Linear H₄³⁺ along a magnetic field of 2.4e8 T

Nuclei of charges 1, 1, 1 and 1 are fixed on the z axis at −0.6, −0.2, 0.2 and 0.6, at distances r₁, r₂, r₃ and r₄ from the electron. In atomic units the nonrelativistic electron has H = ½(p + A)² − 500 − 1/r₁ − 1/r₂ − 1/r₃ − 1/r₄, with A = 500(−y, x, 0), so B = 1000, and the lowest Landau level is at 0. In the 3D continuum, enclose E, the lowest level with L_z = −2.

Bounds, including those on constants and percentages, are rounded outwards (lower ones down, upper ones up), as are the least and greatest depths. Gaps and percentages come from the printed numbers.

A share 0.034 of p²/2 holds the united charge's level n = 3 at −(8/9)/0.034, and lowers the Landau level by 1500(1 − √0.966) ≈ 25.7, so E ≥ −51.9.

The Landau level n costs 1000n. Let Vₙ(z) be the attraction's element between levels 0 and n. A unit charge at the origin has V₀ = √500·[(3 − 4ζ² + 4ζ⁴)g + 6ζ − 4ζ³]/8, with ζ = √500·|z| and g = √π exp(ζ²) erfc ζ. That peaks at (3/8)√(500π) ≤ 14.87, where (Vₙ/V₀)² = 1/12, 3/128 and 5/512 for n = 1, 2, 3, and falls as 1/|z| − 0.003/|z|³. On n ≥ 1, a computed matrix norm gives 1/r ≤ 0.53n√B, so the attraction uses at most 4·0.53/√1000 ≤ 0.068 of those levels' cost. Completing the square on them puts E between the lowest levels of the 1D wells V₀ (of all the nuclei) and
  W = V₀ + Y/0.932,  Y = Σ Vₙχₙ over all n ≥ 1.
Freezing z gives χₙ = Vₙ/(1000n), and Schur's test allows the smoothed χₙ = (1000n + ½p_z²)⁻¹Vₙ. The table's Y is summed from unrounded Vₙ.
z | axial attraction | V₀ | V₁ | V₂ | frozen Y | smoothed Y
0 | 13.3 | 12.6 | 0.349 | 0.027 | 1.2e-4 | 1.4e-4
0.2 | ∞ | 21.0 | 4.34 | 2.3 | 0.023 | 0.019
0.4 | 12.7 | 12.0 | 0.343 | 0.027 | 1.2e-4 | 1.3e-4
0.6 | ∞ | 19.4 | 4.32 | 2.3 | 0.023 | 0.018
0.62 | 54.4 | 18.4 | 3.66 | 1.7 | 0.015 | 0.014
0.64 | 29.3 | 16.6 | 2.58 | 1.0 | 0.0073 | 0.0073
0.68 | 16.5 | 13.2 | 1.16 | 0.29 | 0.0014 | 0.0016
0.76 | 9.81 | 9.19 | 0.300 | 0.033 | 9.1e-5 | 1.1e-4
1 | 5.21 | 5.15 | 0.0299 | 6.4e-4 | 9.0e-7 | 9.2e-7
2.2 | 1.90 | 1.90 | 8.41e-4 | 1.1e-6 | 7.1e-10 | 7.1e-10

The nodes of u″ = −q²u, q² = 2(depth + ε), count the levels below ε. Take ε = −15.6 with the frozen W's greatest depth in each step, and ε = −12.5 with V₀'s least. Start from u′(0) = 0, by symmetry, and carry q and u′/u unrounded.
z | greatest | q | final u′/u | least | q | final u′/u
0 to 0.09 | 14.3 | 1.61i | 0.232 | 12.6 | 0.447 | −0.0180
0.09 to 0.14 | 17.1 | 1.73 | 0.0811 | 14.2 | 1.84 | −0.189
0.14 to 0.18 | 20.3 | 3.07 | −0.296 | 17 | 3.00 | −0.555
0.18 to 0.23 | 21.1 | 3.32 | −0.864 | 19.3 | 3.69 | −1.28
0.23 to 0.27 | 19.4 | 2.76 | −1.21 | 16.1 | 2.68 | −1.65
0.27 to 0.33 | 16.2 | 1.10 | −1.38 | 13.1 | 1.10 | −1.91
0.33 to 0.46 | 13.2 | 2.19i | −0.941 | 11.9 | 1.10i | −2.34
0.46 to 0.55 | 16.5 | 1.34 | −1.21 | 12.4 | 0.447i | −2.94
0.55 to 0.63 | 19.5 | 2.79 | −2.04 | 16.4 | 2.79 | −4.69
0.63 to 0.73 | 17.6 | 2.00 | −3.09 | 10.3 | 2.10i | −7.92
Beyond 0.73 the depths 10.4 and 0 add a node if u′/u < −3.22 and −5.00. With 0 and 1 nodes in z > 0, −15.6 ≤ E ≤ −12.5.

With fine steps, and χ₁ to χ_N smoothed and used in the trial f(z)(|0⟩ + Σχₙ|n⟩):
N | lower | upper | gap/binding | seconds
0 | −14.0266 | −14.0213 | 0.038% | 0.8
1 | −14.0263 | −14.0247 | 0.011% | 0.8
3 | −14.0262 | −14.0251 | 0.0078% | 0.8
10 | −14.02618 | −14.02517 | 0.0072% | 0.9
40 | −14.02618 | −14.02517 | 0.0072% | 0.8
Relative gaps use the electron's binding energy at the best upper bound, 14.02517, or about 382 eV. The adiabatic approximation, which keeps V₀ alone, has its level between −14.02193 and −14.02131. So the fine steps account for a gap of at most 0.0045%, and that approximation misses between 0.023% and 0.035% of the binding. The binding energy is overstated 3.7 times by the shared kinetic energy.

The adiabatic state has ⟨V₀⟩ ≈ 15.1 and √⟨z²⟩ ≈ 0.356 (uncertified), and rms distance from the axis √(6/1000) ≈ 0.0775.

At spacing R the nuclei repel with (13/3)/R:
R | E from | to | total from | to
0.1 | −24.8982 | −24.8948 | 18.4351 | 18.4386
0.2 | −19.8147 | −19.8129 | 1.8519 | 1.8538
0.3 | −16.3833 | −16.3820 | −1.9389 | −1.9375
0.4 | −14.0262 | −14.0251 | −3.1929 | −3.1917
0.6 | −11.0647 | −11.0638 | −3.8425 | −3.8415
0.8 | −9.3216 | −9.3209 | −3.9050 | −3.9042
1.6 | −6.5847 | −6.5840 | −3.8764 | −3.8756
So among equal spacings the total has a local minimum between R = 0.6 and 1.6. A lone H with L_z = −2 has its lowest level between −4.8053 and −4.8049, below every total here.